Closed-form bounds for a benzenoid C₃₄H₂₀ hydrocarbon of eight rings in the Hubbard model

The molecule is C₃₄H₂₀, with the SMILES c1ccc2cc3c(ccc4c5ccccc5c5c6ccccc6c6ccccc6c5c34)cc2c1. Its 34 carbons, numbered in that order, have one π orbital each, and the 41 bonds are 1–2–…–31, 32–33–34, 1–34, 4–33, 6–31, 7–32, 10–31, 11–16, 17–30, 18–23 and 24–29. The Hamiltonian is H = −t Σ hᵢⱼ + U Σ nᵢ↑nᵢ↓, where hᵢⱼ = Σσ (c†ᵢσ cⱼσ + h.c.) hops along a bond. Here t = 1 and U = 2.4, so energies are in units of t.

We bracket E₀, the lowest energy of this finite lattice model with 34 π electrons, from the bond graph and its spectrum. Working figures are rounded, while bounds come from interval arithmetic.

Bounds are rounded outwards (lower ones down, upper ones up), and working figures to the nearest. Gaps and percentages come from the printed bounds.

The graph is bipartite, with the 17 atoms 1, 3, 5, 7, 9, 11, 13, 15, 17, 19, 21, 23, 25, 27, 29, 31 and 33 on one sublattice and 17 on the other, so by Lieb's theorem the ground state has spin 0. Its adjacency matrix A has no zero eigenvalues, and the eigenvalues are ±x, where y = x² solves y¹⁷ − 41y¹⁶ + 758y¹⁵ − … − 2704 = 0. So x = 2.6480, 2.4004, 2.2361, 2.0260, 1.9126, 1.6840, 1.5208, 1.4142, 1.3124, 1.2388, 1.1561, 1 (twice), 0.8245, 0.7371, 0.5902 and 0.3867. Dropping the repulsion gives E₀ ≥ −2Σx ≥ −48.176.

Langer and Mattis's bound splits H − 20.4 by spin, into two copies of Tσ + 0.6Σsᵢ(nᵢσ − ½), where Tσ is one spin's hopping and sᵢ = 2nᵢ,−σ − 1 = ±1 is conserved. With s the diagonal matrix of those signs, each is at least −½tr√(A² + 0.36 − 0.6(As + sA)). Changing sign on one sublattice reverses only the last term, so by concavity it can be dropped:
E₀ ≥ 20.4 − tr√(A² + 0.36) ≈ 20.4 − 2(2.7151 + 2.4743 + 2.3152 + 2.1130 + 2.0045 + 1.7877 + 1.6349 + 1.5362 + 1.4431 + 1.3765 + 1.3025 + 2×1.1662 + 1.0197 + 0.9504 + 0.8416 + 0.7138) = −32.7218, and the certified bound is E₀ ≥ −32.722.

Counting closed walks avoids the eigenvalues. From tr A² = 82, Jensen's inequality gives E₀ ≥ 20.4 − 34√(41/17 + 0.36) ≥ −36.206. The graph has 41 bonds, 62 two-bond paths, 97 three-bond paths, 14 three-armed stars and eight 6-cycles, so tr A⁴ = 2×41 + 4×62 = 330 and tr A⁶ = 2×41 + 12×62 + 6×97 + 12×14 + 12×8 = 1672. The Gauss rule with these moments of y = x² has nodes at the roots of 1124y² − 7447y + 7051, 1.144544 and 5.480901, with weights 24.064124 and 9.935876. It can only overestimate √(y + 0.36), whose fourth derivative is negative, so E₀ ≥ −33.131, which recovers 88% of the 3.484 that Jensen lost.

For upper bounds, let the two spins fill the negative levels of −A with opposite staggered potentials ±Δ. At Δ = 0.3, with ω = √(x² + Δ²), each eigenvalue ±x contributes −x²/ω to the hopping energy and Δ/ω to the total staggered moment.

x | eigenvalues | ω | x²/ω | Δ/ω
2.6480 | 2 | 2.6649 | 2.6312 | 0.1126
2.4004 | 2 | 2.4191 | 2.3818 | 0.1240
2.2361 | 2 | 2.2561 | 2.2163 | 0.1330
2.0260 | 2 | 2.0481 | 2.0041 | 0.1465
1.9126 | 2 | 1.9360 | 1.8895 | 0.1550
1.6840 | 2 | 1.7105 | 1.6579 | 0.1754
1.5208 | 2 | 1.5501 | 1.4921 | 0.1935
1.4142 | 2 | 1.4457 | 1.3834 | 0.2075
1.3124 | 2 | 1.3463 | 1.2794 | 0.2228
1.2388 | 2 | 1.2746 | 1.2040 | 0.2354
1.1561 | 2 | 1.1944 | 1.1190 | 0.2512
1.0000 | 4 | 1.0440 | 0.9579 | 0.2874
0.8245 | 2 | 0.8774 | 0.7748 | 0.3419
0.7371 | 2 | 0.7958 | 0.6827 | 0.3770
0.5902 | 2 | 0.6621 | 0.5261 | 0.4531
0.3867 | 2 | 0.4894 | 0.3056 | 0.6130

The hopping energy is −46.9274, and the moment per atom is m = 0.25392. Each atom's double occupancy is (1 − mᵢ²)/4, and uneven moments only lower the total, so this spin-density wave's repulsion is at most 20.4(1 − m²) ≈ 19.0847, and E₀ ≤ −27.842. A self-consistent unrestricted determinant reaches −27.880, with |n↑ − n↓| = 0.45 (32), 0.43 (5), 0.38 (8), 0.37 (3, 34), 0.36 (9), 0.33 (1, 2), 0.30 (12, 15), 0.29 (19, 28), 0.28 (13, 14, 22, 25), 0.27 (17, 21, 31), 0.26 (6, 7, 10, 20, 26, 27, 30), 0.25 (4, 33), 0.22 (11, 16, 23) and 0.21 (18, 24, 29) on the atoms in brackets.

The free determinant Φ can also be mixed with Σ(nᵢ↑ − ½)(nᵢ↓ − ½)Φ. Φ's bond orders pᵢⱼ = (sign A)ᵢⱼ run from 0.440 on 23–24 to 0.760 on 8–9. Before rounding, they have Σp⁴ = 5.666 over all pairs and Σp³ = 8.844 over bonds. By Wick's theorem the new state has norm² v = (34 + 2×5.666)/16 = 2.833, and lies (48.176 + 2×8.844)/(4v) = 5.812 above Φ. This two-state mixture has about −27.776 + 2.906 − √(2.906² + 5.76v), and gives E₀ ≤ −29.846.

With the two-state mixture, −32.722 ≤ E₀ ≤ −29.846, a gap of 9.6% of that state's binding energy from separate atoms. Redoing the closed-form constructions at other U, with Δ retuned (to 0, the free determinant, for U ≤ 2), gives:

U | E₀ ≥ | ≤ spin-density wave | ≤ two-state mixture | gap to the best of these
0.5 | −44.167 | −43.925 | −44.045 | 0.28%
1 | −40.618 | −39.675 | −40.128 | 1.2%
2 | −34.712 | −31.175 | −32.717 | 6.1%
4 | −26.359 | −18.785 | −18.603 | 40%
8 | −17.156 | −10.005 | 8.955 | 71%
16 | −9.690 | −5.092 | 63.642 | 90%